Two-electron density-matrix bounds for singlet m-benzyne (C₆H₄) with C4–H2 and C6–H4 at 1.8 Å, (10e, 10o)

The model geometry, chosen for the singlet, is planar C2v, with these bond lengths in Å: C1–C2, C2–C3 1.35; C1–C6, C3–C4 1.36; C4–C5, C5–C6 1.39; C2–H1 1.07; C4–H2, C6–H4 1.08; C5–H3 1.08. Angles: C3–C4–C5 114°, C6–C5–C4 112°, H2–C4–C5 124°. From there C4–H2 and C6–H4 are set to 1.8 Å, the pieces moving rigidly. H is the Coulomb Hamiltonian of 10 electrons in the 10 natural orbitals of a ¹A₁ CASSCF/6-31G solution, with 15 inner orbitals (9 a₁, 1 a₂, 1 b₁, 4 b₂) kept full. This finite model is defined by its integrals in double precision, and its lower bounds say nothing about the continuum.

Orbitals (C2v labels; main atomic weights):
1 (a₁): σ(C4–C5, C5–C6); C4/C6 2p 35%, C5 2s 28%, C5 2p 20%
2 (b₂): σ(C4–C5, C5–C6); C5 2p 48%, C4/C6 2p 31%
3 (b₁): π(C4–C5, C5–C6); C5 2p 47%, C4/C6 2p 45%
4 (a₁): σ(C4–H2, C6–H4); H2/H4 1s 48%, C4/C6 2p 36%
5 (b₂): σ(C4–H2, C6–H4); H2/H4 1s 49%, C4/C6 2p 42%
6 (a₁): σ*(C4–H2, C6–H4); H2/H4 1s 52%, C4/C6 2p 27%
7 (b₂): σ*(C4–H2, C6–H4); H2/H4 1s 51%, C4/C6 2p 38%
8 (b₁): π*(C4–C5, C5–C6); C5 2p 52%, C4/C6 2p 38%
9 (b₂): σ*(C4–C5, C5–C6); C5 2p 47%, C4/C6 2p 26%
10 (a₁): σ*(C4–C5, C5–C6); C5 2s 36%, C4/C6 2p 34%

The determinant Φ with occupations |2222200000⟩ lies at −228.9964 hartree. E is H's lowest singlet eigenvalue, in millihartree (mEh) from there, and −E will be called the correlation energy. How closely does each positivity condition bound E, and what does it forbid?

Energy bounds are rounded outwards (lower ones down, upper ones up). The gaps and percentages that follow come from the printed numbers, and are rounded down where marked ≥.

⟨H⟩ is linear in the one- and two-electron density matrices (the moments), so its minimum under conditions that every state obeys is a lower bound, here certified in interval arithmetic. The minimizing moments are called the optimum. With annihilators a, occupations n = a†a and their total N, ⟨B†B⟩ ≥ 0 for any linear combination B of monomials aa (D), a†a† (Q) or a†a (G). For aaa (T1) or a†aa (T2), the three-electron terms cancel in ⟨B†B + BB†⟩ ≥ 0. The moments are spin-invariant, and obey the sum rules ⟨X(N − 10)⟩ = ⟨XS_z⟩ = 0 for X = 1 or a†a. So the 10 electrons form 15 singlet and 30 triplet pairs, as do the 10 holes. The 806 distinct moments fill blocks of these sizes.
operators | A₁ | A₂ | B₁ | B₂
D, Q, spin 0 | 23 | 8 | 8 | 16
D, Q, spin 1 | 13 | 8 | 8 | 16
G, spin 0 | 36 | 16 | 16 | 32
G, spin 1 | 36 | 16 | 16 | 32
T1, spin 1/2 | 100 | 64 | 66 | 100
T1, spin 3/2 | 32 | 32 | 24 | 32
T2, spin 1/2 | 304 | 192 | 200 | 304
T2, spin 3/2 | 132 | 96 | 90 | 132

H couples Φ by V = 168 mEh to a function with occupations |2221111000⟩ that lies Δ = 1124 above it, so those two alone reach about Δ/2 − √(V² + Δ²/4) = −25. Full CI (5,068 ¹A₁ functions) gives a state Ψ with the leading weights |2222200000⟩ 0.841, |2221111000⟩ 0.059, |2222002000⟩ 0.016, |2220220000⟩ 0.016, |2222020000⟩ 0.014, |2220202000⟩ 0.013 and occupations 1.985, 1.981, 1.964, 1.869, 1.865, 0.135, 0.132, 0.037, 0.017, 0.016. Ψ proves E ≤ −155.115 and is numerically exact, so a lower bound's gap to that is its own slack. Among cheaper upper bounds, CISD (111 functions) gives −139.0, CISDT (555 functions) gives −139.9 and CISDTQ (1,745 functions) gives −154.36.

In the ladder, Pauli caps each spin orbital at one electron. An eigenvalue is the least value of a condition's mean square over B with coefficients of norm 1, and the last column has those below −10⁻⁵ of the next two conditions, at each optimum.
conditions | E ≥ | gap | gap over −E | seconds | eigenvalues
D | −6876 | 6720.885 | 4333% | 0.2 | Q −3.8, G −19
D+Pauli | −4961 | 4805.885 | 3098% | 0.2 | Q −1.0, G −7.3
DQ | −2052 | 1896.885 | 1223% | 0.2 | G −4.0, T1 −0.50
DG | −172.52 | 17.405 | 11% | 0.3 | Q −0.055, T1 −0.053
DQG | −167.09 | 11.975 | 7.7% | 0.4 | T1 −0.0079, T2 −0.012
DQG+T1 | −160.11 | 4.995 | 3.2% | 1 | T2 −0.0037
DQG+T2 | −155.512 | 0.397 | 0.26% | 7.7 | –
DQG+T1+T2 | −155.512 | 0.397 | 0.26% | 8.8 | –

D alone lets orbital 2 [σ(C4–C5, C5–C6)] hold 3.95 electrons, and Pauli closes 28% of the D gap.

The D+Pauli optimum violates Q, for example on orbital 1 [σ(C4–C5, C5–C6)]. For B = a†₁↑a†₁↓, B†B = (1−n₁↑)(1−n₁↓) = 1 − n₁↑ − n₁↓ + n₁↑n₁↓ has the mean 0.003 in Ψ, but −0.956 in that optimum. In all, Q closes 61% of the D+Pauli gap. Imposing this inequality alone gives E ≥ −4888, or 2.5% of the gain from Q.

The DQ optimum violates G, for example on orbitals 3 [π(C4–C5, C5–C6)] and 8 [π*(C4–C5, C5–C6)]. Take B₁ = a†₈↑a₃↓ and B₂ = a†₃↑a₈↓.
rounded mean of | Ψ | DQ
B₁†B₁ = n₃↓(1−n₈↑) = n₃↓ − n₃↓n₈↑ | 0.976 | −0.576
B₂†B₂ = (1−n₃↑)n₈↓ = n₈↓ − n₃↑n₈↓ | 0.013 | −0.576
B₁†B₂ = a†₃↓a₈↑a†₃↑a₈↓ = −a†₃↑a†₃↓a₈↓a₈↑ | 0.105 | 1.424
The last column's −0.576 for B₁ is already impossible, and the cross term makes it worse. For B = B₁ − B₂, ⟨B†B⟩ = −0.576 − 0.576 − 2×1.424 = −4.000, against 0.779 in Ψ. In all, G closes 99.4% of the DQ gap. Imposing this 2×2 block alone gives E ≥ −1913, or 7.4% of the gain from G. All of G on these 2 orbitals gives E ≥ −1846, or 11% of that gain.

The DG optimum violates Q, for example on orbitals 3 [π(C4–C5, C5–C6)], 4, 5 [σ(C4–H2, C6–H4)] and 6, 7 [σ*(C4–H2, C6–H4)]. Take B₁ = a†₅↑a†₇↓, B₂ = a†₄↑a†₆↓ and B₃ = a†₃↑a†₃↓.
rounded mean of | Ψ | DG
B₁†B₁ = (1−n₅↑)(1−n₇↓) = 1 − n₅↑ − n₇↓ + n₅↑n₇↓ | 0.032 | 0.025
B₂†B₂ = (1−n₄↑)(1−n₆↓) = 1 − n₄↑ − n₆↓ + n₄↑n₆↓ | 0.030 | 0.025
B₃†B₃ = (1−n₃↑)(1−n₃↓) = 1 − n₃↑ − n₃↓ + n₃↑n₃↓ | 0.012 | 0.015
B₁†B₂ = a₇↓a₅↑a†₄↑a†₆↓ = a†₄↑a†₆↓a₇↓a₅↑ | 0.030 | 0.027
B₁†B₃ = a₇↓a₅↑a†₃↑a†₃↓ = a†₃↑a†₃↓a₇↓a₅↑ | 0.000 | −0.013
B₂†B₃ = a₆↓a₄↑a†₃↑a†₃↓ = a†₃↑a†₃↓a₆↓a₄↑ | 0.000 | 0.010
For B = B₁ − B₂ + B₃, the last column gives ⟨B†B⟩ = 0.025 + 0.025 + 0.015 − 2×0.027 − 2×0.013 − 2×0.010 = −0.035, against 0.014 in Ψ. In all, Q closes 31% of the DG gap. Imposing this 3×3 block alone gives E ≥ −172.42, or 1.8% of the gain from Q. All of Q on these 5 orbitals gives E ≥ −172.20, or 5.9% of that gain.

The DQG optimum violates T1, for example on orbitals 3 [π(C4–C5, C5–C6)], 4 [σ(C4–H2, C6–H4)], 6 [σ*(C4–H2, C6–H4)] and 8 [π*(C4–C5, C5–C6)]. Take B₁ = a₆↑a₃↓a₃↑ and B₂ = a₈↑a₄↓a₃↑ (braces are anticommutators).
rounded mean of | Ψ | DQG
{B₁†, B₁} = n₃↑n₃↓n₆↑ + (1−n₃↑)(1−n₃↓)(1−n₆↑) = 1 − n₃↑ − n₃↓ − n₆↑ + n₃↑n₃↓ + n₃↑n₆↑ + n₃↓n₆↑ | 0.0762 | 0.0761
{B₂†, B₂} = n₃↑n₄↓n₈↑ + (1−n₃↑)(1−n₄↓)(1−n₈↑) | 0.0015 | −0.0007
{B₁†, B₂} = [n₃↑ + (1−n₃↑)]a†₃↓a†₆↑a₈↑a₄↓ = a†₃↓a†₆↑a₈↑a₄↓ | −0.0049 | −0.0140
The last column's −0.0007 for B₂ is already impossible, and the cross term makes it worse. For B = B₁ + 4B₂, ⟨B†B + BB†⟩ = 0.0761 − 16×0.0007 − 8×0.0140 = −0.0471, against 0.0610 in Ψ. In all, T1 closes 58% of the DQG gap. Imposing this 2×2 block alone gives E ≥ −167.07, or 0.3% of the gain from T1. All of T1 on these 4 orbitals gives E ≥ −167.02, or 1.0% of that gain.

The DQG optimum violates T2, for example on orbitals 4, 5 [σ(C4–H2, C6–H4)] and 6, 7 [σ*(C4–H2, C6–H4)]. Take B₁ = a†₇↓a₇↑a₄↑ and B₂ = a†₆↓a₇↑a₅↑.
rounded mean of | Ψ | DQG
{B₁†, B₁} = n₄↑n₇↑(1−n₇↓) + (1−n₄↑)(1−n₇↑)n₇↓ = n₇↓ + n₄↑n₇↑ − n₄↑n₇↓ − n₇↑n₇↓ | 0.0325 | 0.0305
{B₂†, B₂} = n₅↑(1−n₆↓)n₇↑ + (1−n₅↑)n₆↓(1−n₇↑) | 0.0291 | 0.0225
{B₁†, B₂} = −[n₇↑ + (1−n₇↑)]a†₄↑a†₆↓a₇↓a₅↑ = −a†₄↑a†₆↓a₇↓a₅↑ | −0.0298 | −0.0280
In the last column the cross term's size exceeds the Cauchy–Schwarz limit √(0.0305×0.0225) = 0.0262. For B = B₁ + B₂, ⟨B†B + BB†⟩ = 0.0305 + 0.0225 − 2×0.0280 = −0.0030, against 0.0020 in Ψ. In all, T2 closes 97% of the DQG gap. Imposing this 2×2 block alone gains next to nothing. All of T2 on these 4 orbitals gives E ≥ −167.04, or 0.4% of the gain from T2.

T2 closes 92% of the DQG+T1 gap. Its eigenvalue −0.0037 at that optimum belongs to B = 0.23 a†₇↓a₆↓a₄↑ + 0.21 n₇↓a₇↑ − 0.20 n₇↑a₅↑ + 0.19 a†₆↓a₇↓a₆↑ − 0.19 n₇↓a₅↑ + …

The optima's moments, here and above, are uncertified. In this selection, n with no arrow counts both spins, and S is an orbital's spin.
rounded mean of | Ψ | DQG+T1+T2 | DQG+T1 | DQG | DQ
n₁ | 1.985 | 1.985 | 1.983 | 1.981 | 1.000
n₂ | 1.981 | 1.981 | 1.977 | 1.978 | 1.000
n₃ | 1.964 | 1.963 | 1.960 | 1.953 | 1.000
n₄ | 1.869 | 1.868 | 1.867 | 1.864 | 1.000
n₅ | 1.865 | 1.865 | 1.863 | 1.862 | 1.000
n₆ | 0.135 | 0.135 | 0.140 | 0.141 | 1.000
n₇ | 0.132 | 0.133 | 0.135 | 0.136 | 1.000
n₈ | 0.037 | 0.037 | 0.040 | 0.047 | 1.000
n₉ | 0.017 | 0.017 | 0.019 | 0.021 | 1.000
n₁₀ | 0.016 | 0.016 | 0.017 | 0.018 | 1.000
a†₇↑a†₇↓a₅↓a₅↑ | −0.129 | −0.129 | −0.134 | −0.136 | 0.003
a†₆↑a†₆↓a₄↓a₄↑ | −0.127 | −0.128 | −0.131 | −0.131 | −0.001
a†₆↑a†₆↓a₅↓a₅↑ | −0.121 | −0.120 | −0.116 | −0.112 | 0.000
S₄·S₅ | −0.045 | −0.045 | −0.044 | −0.045 | −0.032
S₃·S₈ | −0.007 | −0.006 | −0.007 | −0.006 | 1.386

So −155.512 ≤ E ≤ −155.115. CISD provably holds at least 139.0/167.09 ≥ 83.1% of the correlation energy by DQG, and 139.0/155.512 ≥ 89.3% by DQG+T1+T2.